A lower bound on the ⁵P energy of Sn⁴⁶⁺, starting from three moments of the distance between electrons

In Sn⁴⁶⁺, N = 4 electrons move around a fixed nucleus of charge Z = 50. In atomic units their nonrelativistic Hamiltonian is H = Σ h_i + Σ 1/r_ij, with h = −½∇² − Z/r and the second sum over the 6 pairs. We bound E, the lowest energy with total spin S = 2, orbital angular momentum L = 1 and even parity, in the continuum and not just in a basis set. H conserves those and the z components of S and L, so we fix them all. States and levels of H always mean those of this sector. Working is shown rounded, but the final bounds have been verified in interval arithmetic from the exact integrals. Bounds on E are rounded outwards, and the windows between them come from the printed numbers. Some other working uses unrounded values, so its last digits may not match, and a number printed as zero may only be small.

Shells and pairs
The levels of h are −Z²/2n², which is −1250 for the K shell (1s) and −312.5 for the L shell (2s and 2p). Call everything orthogonal to them external, or X. There h ≥ −Z²/18 = −138.89. All the spins are parallel, so the K shell holds at most one electron. The lowest occupation of the shells is KL³, with a one-electron energy of −(7/8)Z² = −2187.5. Its only ⁵P term comes from the configuration 1s 2s 2p².

The mean of any function of r₁₂ in a pair state is a combination of the direct and exchange radial integrals F^k and G^k of its k-th Legendre component. For Z = 1 these are:
integral | r₁₂ | 1/r₁₂ | 1/r₁₂²
F⁰(1s,2s) | 1007/162 | 17/81 | 0.09007
G⁰(1s,2s) | −896/19683 | 16/729 | 512/10935
F⁰(1s,2p) | 2549/486 | 59/243 | 0.08833
G¹(1s,2p) | −896/2187 | 112/2187 | 256/3645
F⁰(2s,2p) | 2001/256 | 83/512 | 17/420
G¹(2s,2p) | −837/256 | 45/512 | 3/56
F⁰(2p,2p) | 1815/256 | 93/512 | 11/210
F²(2p,2p) | −165/256 | 45/512 | 2/21

They scale as 1/Z, Z and Z². Here are the pair states at Z = 50, with the mean number of pairs that the ⁵P term has in each.
pair | number | integrals | ⟨r₁₂⟩ | ⟨1/r₁₂⟩ | ⟨1/r₁₂²⟩
1s2s ³S | 1 | F⁰ − G⁰ | 0.1252 | 9.396 | 108.1
1s2p ³P° | 2 | F⁰ − (1/3)G¹ | 0.1076 | 11.29 | 162.3
2s2p ³P° | 2 | F⁰ − (1/3)G¹ | 0.1781 | 6.641 | 56.55
2p² ³P | 1 | F⁰ − (1/5)F² | 0.1444 | 8.203 | 83.33

The upper bound
Summed over the pairs, the repulsion is 9.396 + 2·11.29 + 2·6.641 + 8.203 = 53.45, so the hydrogenic state has the energy −2134.05. With Z − q in place of Z in its orbitals, it has −(7/8)(Z² − q²) + 1.069(Z − q). That is least at q = 0.611, and gives E ≤ −2134.37. Hydrogenic orbitals with the separate charges 50 for 1s, 49.3 for 2s and 48.6 for 2p, made orthogonal in order of n, give E ≤ −2134.63.

A first lower bound
Bazley's inequality says that 1/r₁₂ ≥ Π(Π r₁₂ Π)⁻¹Π for any projector Π on pair states. For each pair we may choose Π according to where the other electrons are, since that commutes with everything that acts on the pair. Take Π to project on the KL or LL pair states, whichever makes the number of K electrons 1, and Π = 0 if neither does. The resulting Hamiltonian conserves the occupation of the shells. With one K electron, each pair within the K and L shells keeps a repulsion of 1/⟨r₁₂⟩. All other pairs keep nothing.

In KL³ the repulsion kept is 7.985 + 2·9.291 + 2·5.614 + 6.926 = 44.72, which gives an energy of −2142.78. In KL²X, the K and L electrons must have spin 3/2. Of such terms, 1s 2s 2p ⁴P° keeps the least repulsion, 7.985 + 9.291 + 5.614 = 22.89. In the same way, each other occupation that occurs in the sector has a floor under its energy.
occupation | one-electron energy ≥ | lowest term | repulsion kept | floor
KL²X | −2013.89 | 1s 2s 2p ⁴P° | 22.89 | −1991.00
KLX² | −1840.28 | 1s 2s ³S | 7.99 | −1832.29
L³X | −1076.39 | – | 0 | −1076.39
L²X² | −902.78 | – | 0 | −902.78
Of the remaining occupations that symmetry doesn't rule out, KX³ has the lowest floor, −1666.67.
Every floor is higher, so E ≥ −2142.78.

Spending the spare energy
The other occupations have energy to spare, and we can trade it for more repulsion in the lowest one. Write V = 1/r₁₂, W = Π(Π r₁₂ Π)⁻¹Π and Q = 1 − Π. Bazley's inequality loses Δ = ΠVΠ − W. For any operator Y, expanding (1 − r₁₂Y)†V(1 − r₁₂Y) ≥ 0 gives V ≥ Y + Y† − Y†r₁₂Y. With Y = (1 − τ)W + τVΠ, that is V ≥ ΠVΠ − (1 − τ)²Δ + τ(QVΠ + ΠVQ). The last term takes the pair out of Π, and we remove it by completing a square with any κ > 0:
V ≥ ΠVΠ − (1 − τ)²Δ − τ²σ²/κ − κQ, where σ² = ΠV²Π − (ΠVΠ)².
The best τ is Δκ/(Δκ + σ²), which recovers τΔ. In return, a pair that is outside Π now attracts with strength κ. We use this only where the other electrons' shells are those of KL³ less a pair in Π, with its own κ and τ for KL and LL pairs, and keep Bazley's inequality elsewhere.

For example, 1s2p ³P° has Δ = 11.29 − 1/0.1076 = 2.00 and σ² = 162.3 − 11.29² = 34.9. For small κ a class of pairs recovers about κΔ²/σ². Q can be divided as well. Let a pair with both electrons external pay κ′ in place of κ. If σ′² is the share of σ² that comes from such states, then σ²/κ becomes (σ² − σ′²)/κ + σ′²/κ′. Finding σ′² takes further exact integrals, beyond the three moments. Summed over the pairs:
pairs | Δ | σ² | σ′² | Δ²/σ²
KL | 5.40 | 89.6 | 24.4 | 0.33
LL | 3.33 | 40.9 | 17.0 | 0.27

Each other occupation pays for every pair whose removal leaves the same shells as removing a pair from KL³. Its spare energy, the height of its floor above −2142.78, has to cover both that payment and the gain in the bound.
occupation | spare energy | payment
KL²X | 151.8 | κ_KL + 2κ_LL
KLX² | 310.5 | κ′_LL
L³X | 1066 | 3κ_KL
L²X² | 1240 | κ′_KL

The occupation with the least to spare for each payment is KL²X. A unit of its spare energy buys at first 0.33 from KL pairs or 0.27/2 = 0.14 from LL pairs, if κ′ = κ. We optimize the prices in several forms, to two digits, and note which occupation has the least left over.
form | κ_KL | κ_LL | κ′_KL | κ′_LL | least left over | gain
all equal | 48 | 48 | 48 | 48 | KL²X | 6.66
only KL pairs | 140 | 0 | 140 | 0 | KL²X | 4.83
only LL pairs | 0 | 74 | 0 | 74 | KL²X | 2.86
κ′ = κ in each class | 78 | 33 | 78 | 33 | KL²X | 6.88
all free | 80 | 32 | 1200 | 300 | KL²X | 7.36

The proof
KL pairs: σ²/κ is 65.3/80 + 24.4/1200 = 0.836, so take τ = 0.87 ≈ 5.40/(5.40 + 0.836). The loss is 0.13²·5.40 + 0.87²·0.836 = 0.724.
LL pairs: σ²/κ is 24.0/32 + 17.0/300 = 0.805, so take τ = 0.81 ≈ 3.33/(3.33 + 0.805). The loss is 0.19²·3.33 + 0.81²·0.805 = 0.649.
So KL³ keeps a repulsion of 53.45 − 1.37 = 52.08, for an energy of −2135.42. After paying, the lowest other floors are −1991.00 − 80 − 2·32 = −2135.00 for KL²X, −1832.29 − 300 = −2132.29 for KLX² and −902.78 − 1200 = −2102.78 for L²X².

Result
−2135.42 ≤ E ≤ −2134.63. The window of 0.79 is 1.5% of the hydrogenic state's repulsion, where Bazley's inequality alone left 8.15.